Lowest level of a polyomino of 13 squares with hard, attractive and free walls

· · A · B
· C D E F
G H I J ·
K L · M ·

In the union of these 13 unit squares, a particle has the energy ∫|∇ψ|² + ∮αψ², so that ∂ψ/∂n + αψ = 0 on the boundary. Here α = 0 (free, or Neumann) along the top of B; α = −2 along the top of G and the left of A; and α = ∞ (hard, ψ = 0) on every other wall. Bound the lowest eigenvalue λ, in the continuum, and decide its sign. Where is the coarse lower bound's slack?

Bounds are rounded outwards (lower ones down, upper ones up). Gaps come from the printed numbers.

Along a straight run of squares, the energy per unit probability is at least the lowest level of an interval with the same length and end coefficients.

direction | runs | length | α at the ends | level ≥
along x | A | 1 | −2, ∞ | −3.668
along x | B, M | 1 | ∞, ∞ | 9.869
along x | CDEF, GHIJ | 4 | ∞, ∞ | 0.616
along x | KL | 2 | ∞, ∞ | 2.467
along y | ADI, CHL, EJM | 3 | ∞, ∞ | 1.096
along y | BF | 2 | 0, ∞ | 0.616
along y | GK | 2 | −2, ∞ | −3.995

No square's two runs are cheaper than G's, so slicing gives λ ≥ −3.379.

From above, try a piecewise bilinear ψ with these corner values:

· · 0 0 0 0
· 0 0 0 0 0
0 0 8 7 0 0
0 4 0 0 0 ·
0 0 0 0 0 ·

Summed over A to M, ∫|∇ψ|² = (0 + 0 + 256 + 340 + 196 + 0 + 64 + 192 + 340 + 196 + 64 + 64 + 0)/6 = 856/3 and ∫ψ² = (0 + 0 + 256 + 676 + 196 + 0 + 64 + 384 + 676 + 196 + 64 + 64 + 0)/36 = 644/9. The integral of ψ² is 0 where α = −2. So λ ≤ 642/161 ≤ 3.988.

Hersch's method gives each shared edge its own number p, and adds p∫ψ² over that edge to the energy on one side and −p∫ψ² on the other, which changes nothing in total. Each square then separates into intervals with these Robin coefficients at their ends (α at walls), and λ is at least the lowest square's level. The table gives each interval's two coefficients and its ground state, with rounded constants and coordinates measured within the square, and adds up the exact levels, each rounded down.

square | x ends: ground state | y ends: ground state | level ≥
A | (−2, ∞): sinh(1.92(1−x)) | (1, ∞): sin(2.03(1−y)) | −3.668 + 4.115 = 0.447
B | (∞, ∞): sin(πx) | (−3, 0): cosh(3.01(1−y)) | 9.869 − 9.088 = 0.781
C | (∞, −0.5): sin(1.17x) | (−1.2, ∞): sinh(0.790(1−y)) | 1.358 − 0.625 = 0.733
D | (0.5, 1.9): cos(1.32x − 0.36) | (0.3, −1): cosh(1.13y + 0.27) | 1.751 − 1.275 = 0.476
E | (−1.9, 2.4): sinh(1.89(1−x) + 1.1) | (1.2, ∞): sin(2.09(1−y)) | −3.571 + 4.375 = 0.804
F | (−2.4, ∞): sinh(2.36(1−x)) | (∞, 3): sin(2.46y) | −5.558 + 6.030 = 0.472
G | (∞, 1.3): sin(2.12x) | (1.2, −2): cosh(2.02y + 0.68) | 4.497 − 4.073 = 0.424
H | (−1.3, 1): cosh(1.33(1−x) + 0.98) | (1.8, 1.2): cos(1.53y − 0.87) | −1.759 + 2.343 = 0.584
I | (−1, 0.4): cosh(1.11(1−x) + 0.38) | (∞, −0.3): sin(1.35y) | −1.228 + 1.829 = 0.601
J | (−0.4, ∞): sin(1.26(1−x)) | (3, −1.2): sinh(1.07y + 0.37) | 1.598 − 1.156 = 0.442
K | (∞, −0.5): sin(1.17x) | (∞, −1.2): sinh(0.790y) | 1.358 − 0.625 = 0.733
L | (0.5, ∞): sin(1.84(1−x)) | (∞, −1.8): sinh(1.68y) | 3.373 − 2.819 = 0.554
M | (∞, ∞): sin(πx) | (∞, −3): sinh(2.98y) | 9.869 − 8.909 = 0.960

Hence λ ≥ 0.424, set by G. Subdividing tightens this. Each row below uses the optimal p on its grid for the lower bound, and Rayleigh–Ritz with piecewise biquadratic functions for the upper one. The best trial state's kinetic energy is 5.29. Graded parts grow as 1:3:5:… from both ends.

parts per side | numbers p | functions | lower | upper | gap/kinetic energy | time
1 | 15 | 34 | 0.492 | 2.636 | 41% | 6 ms
2 equal | 82 | 174 | 0.941 | 2.368 | 27% | 20 ms
4 graded | 372 | 766 | 1.451 | 2.098 | 12% | 40 ms
8 graded | 1576 | 3198 | 1.709 | 1.987 | 5.3% | 0.1 s
16 graded | 6480 | 13054 | 1.827 | 1.943 | 2.2% | 0.6 s

The attraction is too weak to pull λ below zero, which the printed certificate is the first to prove.

With undivided squares, the best p makes all 13 levels equal, and their Lagrange multipliers act as probabilities. On the best trial state the 13 inequalities have a total slack of 1.943 − 0.492 ≈ 1.5. The shares, uncertified, are:

square | multiplier | trial probability | slack
G | 44.8% | 49.8% | 49.6%
H | 18.6% | 21.5% | 20.9%
D | 9.6% | 6.5% | 9.1%
I | 2.0% | 4.9% | 1.1%
C | 4.2% | 4.4% | 11.7%
A | 15.7% | 3.8% | 4.8%
K | 1.5% | 3.7% | 0.5%
L | 2.3% | 3.6% | 1.3%
E | 0.9% | 1.0% | 0.6%
J | 0.4% | 0.8% | 0.4%
the other three together | <0.1% | <0.1% | <0.1%